Two-sided bounds for a Dirac particle in an algebraic well

In the continuum in three dimensions (ħ = c = 1, unit mass), the radial Dirac equations are G′ + κG/r = (1 + E − V)F and F′ − κF/r = (1 − E + V)G, with V = −2.5/(1 + 0.1r²)². Bound the lowest level above −1 for κ = −1 (1s1/2), κ = −2 (2p3/2) and κ = 1 (2p1/2). Errors are relative to the binding energy 1 − E.

Bounds are rounded outwards (lower ones down, upper ones up). Errors come from the printed numbers.

Eliminating F shows that Q = ∫[(G′ + κG/r)²/(1 + E − V) + (1 − E + V)G²] dr vanishes on an eigenfunction. Its denominator is positive for E > −1, as V ≤ 0. Completing the square with any guess y(r) for −F/G gives Q ≥ ∫(1 + y²)(L − E)G² dr, where L = V + (1 − y² + y′ − 2κy/r)/(1 + y²). So E ≥ inf L. Since Q falls as E rises, any G with Q < 0 at a trial energy under 1 puts a level below it (Talman's minimax). Averages are taken in G². From a simple start, and with coefficients from convex optimization, each step adds the term that does best and can be rounded and proved in interval arithmetic, with near ties going to the shorter formula. A few of the others, picked by rank, are compared with it, using unrounded and uncertified optima. The tables give L at a few radii, the lower bound's error, and the time to round and prove it. Errors are measured from the middle of a validated node count's interval.

Take κ = −1 (1s1/2).
1. With y = 0.4, L = V + (0.84 + 0.8/r)/1.16 ≥ −0.66, tightest at r ≈ 0.96.
2. Adding r/(25 + r²) removes 91% of the error. That gain would be 87% as large with r e^(−0.2r) and 37% with r/(0.5 + r). The constant drops out. With y = 10r/(25 + r²), y′ + 2y/r = 10(75 + r²)/(25 + r²)² and L ≥ −0.346, tightest at r ≈ 1.1.
3. Adding r/√(4 + r²) removes 73% of the error. That gain would be 97% as large with r/(4 + r²) and 1.0% with r e^(−5r). With y = 15r/(25 + r²) − 0.415r/√(4 + r²), y′ + 2y/r = 15(75 + r²)/(25 + r²)² − 0.83(6 + r²)/(4 + r²)^(3/2) and L ≥ −0.3232, tightest at r ≈ 0 and 1.4.
4. Adding r/(5 + r) removes 61% of the error. That gain would be 95% as large with r/√(1 + r²) and 50% with r/√(0.0025 + r²). With y = 14r/(25 + r²) − 0.76r/√(4 + r²) + 1.172r/(5 + r), y′ + 2y/r = 14(75 + r²)/(25 + r²)² − 1.52(6 + r²)/(4 + r²)^(3/2) + 1.172(15 + 2r)/(5 + r)² and L ≥ −0.3181, tightest at r ≈ 0.77 and 1.8.
A node count gives −0.314875 < E < −0.314874.
step | L(0.3) | L(0.68) | L(1.2) | L(1.9) | L(3) | error | time
1 | 0.57 | −0.55 | −0.61 | −0.26 | 0.26 | 26% | 10 ms
2 | −0.308 | −0.331 | −0.345 | −0.295 | −0.159 | 2.4% | 40 ms
3 | −0.3209 | −0.3184 | −0.3219 | −0.3154 | −0.2493 | 0.63% | 0.1 s
4 | −0.3001 | −0.3176 | −0.3162 | −0.3179 | −0.2954 | 0.25% | 0.2 s
G = r e^(−1.2r) has ⟨V⟩ ≈ −1.85931 and ⟨1.2²/(0.726 − V)⟩ ≈ 0.58462, whose sum is below −1.274, so E ≤ −0.274 (3.1%). G = r e^(−1.72√(r² + 1.44)) has ⟨V⟩ ≈ −1.8960675 and ⟨(1.72r/√(1.44 + r²))²/(0.68574 − V)⟩ ≈ 0.5817974, whose sum is below −1.31426, so E ≤ −0.31426 (0.047%). The Schrödinger equation gives about −0.2659, rest mass included, which these bounds exclude even without the node count.

Take κ = −2 (2p3/2).
1. With y = 0.5, L = V + (0.75 + 2/r)/1.25 ≥ −0.005, tightest at r ≈ 1.4.
2. Adding r/(25 + r²) removes 94% of the error. That gain would be 85% as large with r e^(−0.2r). The constant drops out. With y = 9r/(25 + r²), y′ + 4y/r = 9(125 + 3r²)/(25 + r²)² and L ≥ 0.221, tightest at r ≈ 1.6.
3. Adding r/√(4 + r²) removes 82% of the error. That gain would be 97% as large with r/(4 + r²). With y = 11.2r/(25 + r²) − 0.2026r/√(4 + r²), y′ + 4y/r = 11.2(125 + 3r²)/(25 + r²)² − 0.8104(5 + r²)/(4 + r²)^(3/2) and L ≥ 0.2333, tightest at r ≈ 0 and 1.9.
A node count gives 0.235919 < E < 0.235920.
step | L(0.6) | L(1.1) | L(1.7) | L(2.5) | L(4) | error | time
1 | 0.937 | 0.065 | 0.037 | 0.293 | 0.630 | 32% | 20 ms
2 | 0.272 | 0.236 | 0.222 | 0.243 | 0.283 | 2.0% | 50 ms
3 | 0.2368 | 0.2370 | 0.2337 | 0.2359 | 0.2483 | 0.34% | 0.1 s
G = r² e^(−1.4r) has ⟨V⟩ ≈ −1.49145 and ⟨1.4²/(1.253 − V)⟩ ≈ 0.74367, whose sum is below −0.747, so E ≤ 0.253 (2.2%). G = r² e^(−1.8√(r² + 1.44)) has ⟨V⟩ ≈ −1.5402999 and ⟨(1.8r/√(1.44 + r²))²/(1.23668 − V)⟩ ≈ 0.7769748, whose sum is below −0.76332, so E ≤ 0.23668 (0.10%).

Take κ = 1 (2p1/2).
1. With y = −0.88/r + 0.4, y′ − 2y/r = 2.64/r² − 0.8/r and L ≥ −0.115, tightest at r ≈ 1.5.
2. Adding r/(25 + r²) removes 95% of the error. That gain would be 98% as large with e^(−0.5r). With y = −0.8/r − 0.084 + 7.52r/(25 + r²), y′ − 2y/r = 2.4/r² + 0.168/r − 7.52(25 + 3r²)/(25 + r²)² and L ≥ 0.0743, tightest at r ≈ 0.75 and 1.9.
3. Adding r/√(25 + r²) removes 71% of the error. That gain would be 97% as large with r e^(−2r). With y = −0.82/r − 0.039 + 2.9r/(25 + r²) + 0.784r/√(25 + r²), y′ − 2y/r = 2.46/r² + 0.078/r − 2.9(25 + 3r²)/(25 + r²)² − 0.784(25 + 2r²)/(25 + r²)^(3/2) and L ≥ 0.0808, tightest at r ≈ 0.74 and 1.9.
A node count gives 0.08350 < E < 0.08351.
step | L(0.3) | L(0.84) | L(1.5) | L(2.3) | L(4) | error | time
1 | 0.409 | 0.193 | −0.115 | 0.081 | 0.534 | 22% | 70 ms
2 | 0.1244 | 0.0755 | 0.0777 | 0.0807 | 0.1819 | 1.0% | 0.1 s
3 | 0.1027 | 0.0812 | 0.0820 | 0.0831 | 0.0972 | 0.30% | 0.2 s
G = r² e^(−1.4r) has ⟨V⟩ ≈ −1.49145 and ⟨(3/r − 1.4)²/(1.105 − V)⟩ ≈ 0.59557, whose sum is below −0.895, so E ≤ 0.105 (2.3%). G = r² e^(−1.73√(r² + 1)) has ⟨V⟩ ≈ −1.550661 and ⟨(3/r − 1.73r/√(1 + r²))²/(1.0849 − V)⟩ ≈ 0.635469, whose sum is below −0.9151, so E ≤ 0.0849 (0.15%).

Without the node counts, the best bounds above put E(−2) − E(−1) between 0.5475 and 0.5548, and E(1) − E(−2) between −0.1559 and −0.1484, which fixes the sign of this spin–orbit splitting.